Band bottom of a rectangular array of quantum dots with plane group pg

A particle in the infinite continuum has H = −∇²/(4π²) + V. The cell is spanned by perpendicular vectors of lengths 1 and 1.5. With centres in fractional coordinates, V = −12 in discs of radius 0.18 centred at (0.2, 0.2) and (0.8, 0.7); V = −6 in discs of radius 0.14 centred at (0.45, 0.45) and (0.55, 0.95); and V = 0 elsewhere. Bound its least energy E₀.

Bounds are rounded outwards (lower ones down, upper ones up), and each term in a sum's upper bound is rounded up. Percentage widths come from the printed numbers.

The discs fill f = 2×π×0.18²/1.5 ≈ 0.13572 and 2×π×0.14²/1.5 ≈ 0.08210 of the cell. So ⟨V⟩ ≈ −2.1212, its variance is σ² ≈ 18.00, and −12 ≤ E₀ ≤ −2.12. Wave vectors are listed in the reciprocal basis, so exp(2πi G·r) is periodic for integers G = (h, j), and |G|² = h² + (4/9)j². The ground state is periodic, and every wave but the constant has kinetic energy t = |G|² ≥ 4/9. Temple's bound fails, since 4/9 − 12 doesn't exceed ⟨V⟩. Capping all those t at 4/9 lowers H to 4/9 + V minus 4/9 times the projector on the constant. So E is a lower bound if 4/9 + V − E is positive, with harmonic mean at least 4/9. At E = −11.62 that mean is 1/(0.13572/(4/9 − 0.38) + 0.0821/(4/9 + 5.62) + 0.78218/(4/9 + 11.62)) ≈ 0.458.

The Fourier coefficients are V(G) = Σ V f F S, where F = 2J₁(x)/x at x = 2π|G| × radius, and S is the mean of exp(−2πi G·r) over the centres. Let w sum |V(G)|² over a set of equivalent G, so that by Parseval the w total σ². Among the first shells, it vanishes for (0, 1) and (0, 3). Off the constant, H ≥ t − 12, so by the Schur complement any E below −104/9 with Σ w/(t − 12 − E) ≤ ⟨V⟩ − E is a lower bound. Try E = −11.6, with F and w calculated from unrounded values:

G | count | t | x | F | S | w | w/(t − 0.4) ≤
(1, 0) | 2 | 1 | 1.13, 0.88 | 0.848, 0.906 | 0.309, −0.951 | 1.11×10⁻⁵ | 0.001
(1, 1) | 4 | 13/9 | 1.36, 1.06 | 0.786, 0.867 | −0.905 − 0.294i, −0.095 + 0.294i | 6.0006 | 5.746
(0, 2) | 2 | 16/9 | 1.51, 1.17 | 0.741, 0.838 | −0.809 − 0.588i, 0.809 + 0.588i | 1.2637 | 0.918
(1, 2) | 4 | 25/9 | 1.88, 1.47 | 0.617, 0.754 | −0.25 − 0.182i, −0.769 − 0.559i | 1.7630 | 0.742
(2, 0) | 2 | 4 | 2.26, 1.76 | 0.483, 0.660 | −0.809, 0.809 | 0.2791 | 0.078
(2, 1) | 4 | 40/9 | 2.38, 1.85 | 0.439, 0.627 | −0.559 − 0.182i, 0.182 − 0.559i | 0.8389 | 0.208

The remaining 7.855, or 44% of σ², has t ≥ 5 and adds at most 1.708. The total, 9.401, is under ⟨V⟩ − E ≥ 9.478, so E₀ ≥ −11.6, which beats −11.62.

Now keep all waves below t = Λ, and write [g] for a function's matrix in them. Schur's bound subtracts ([V²] − [V]²)/(Λ − 12 − E) from [V]. Capping the kinetic energy at Λ replaces [V] by [1/(Λ + V − E)]⁻¹ − Λ + E, since a positive g is at least [1/g]⁻¹. Either way, E is a lower bound if t plus that matrix has no eigenvalue below E.

waves | Λ | Ritz (upper) | Schur | capped | width/(⟨V⟩ − E₀) | time
1 | 4/9 | −2.12 | −13.19 | −11.62 | 135% | 3 ms
9 | 16/9 | −4.79 | −14.02 | −10.72 | 84% | 5 ms
27 | 52/9 | −8.26 | −11.71 | −9.65 | 20% | 6 ms
65 | 136/9 | −9.11 | −9.45 | −9.33 | 3.1% | 13 ms
199 | 388/9 | −9.168 | −9.225 | −9.217 | 0.69% | 0.1 s
599 | 128 | −9.1807 | −9.1910 | −9.1905 | 0.14% | 1.9 s

So −9.1905 ≤ E₀ ≤ −9.1807. The table's percentages take ⟨V⟩ − E₀ as 7.0595. From 65 waves on, the width falls about as Λ^−1.5. The Ritz state has kinetic energy 2.2, and 95% and 0.0052% of its weight in the two sets of discs, which fill 14% and 8.2%.

Second-order perturbation theory has Σw/t ≈ 1×10⁻⁵ + 4.1543 + 0.7108 + 0.6347 + 0.0698 + 0.1888, plus at most 1.571. Its energy, in [−9.46, −7.87], isn't placed on either side of E₀ by these bounds.

At other strengths:

V scaled by | ⟨V⟩ | capped, one wave | E₀ from 199 waves
−1 | 2.12 | 0.09 | [0.514, 0.523]
0.25 | −0.53 | −2.63 | [−1.257, −1.250]
1 | −2.12 | −11.62 | [−9.217, −9.168]
4 | −8.48 | −47.62 | [−44.59, −44.38]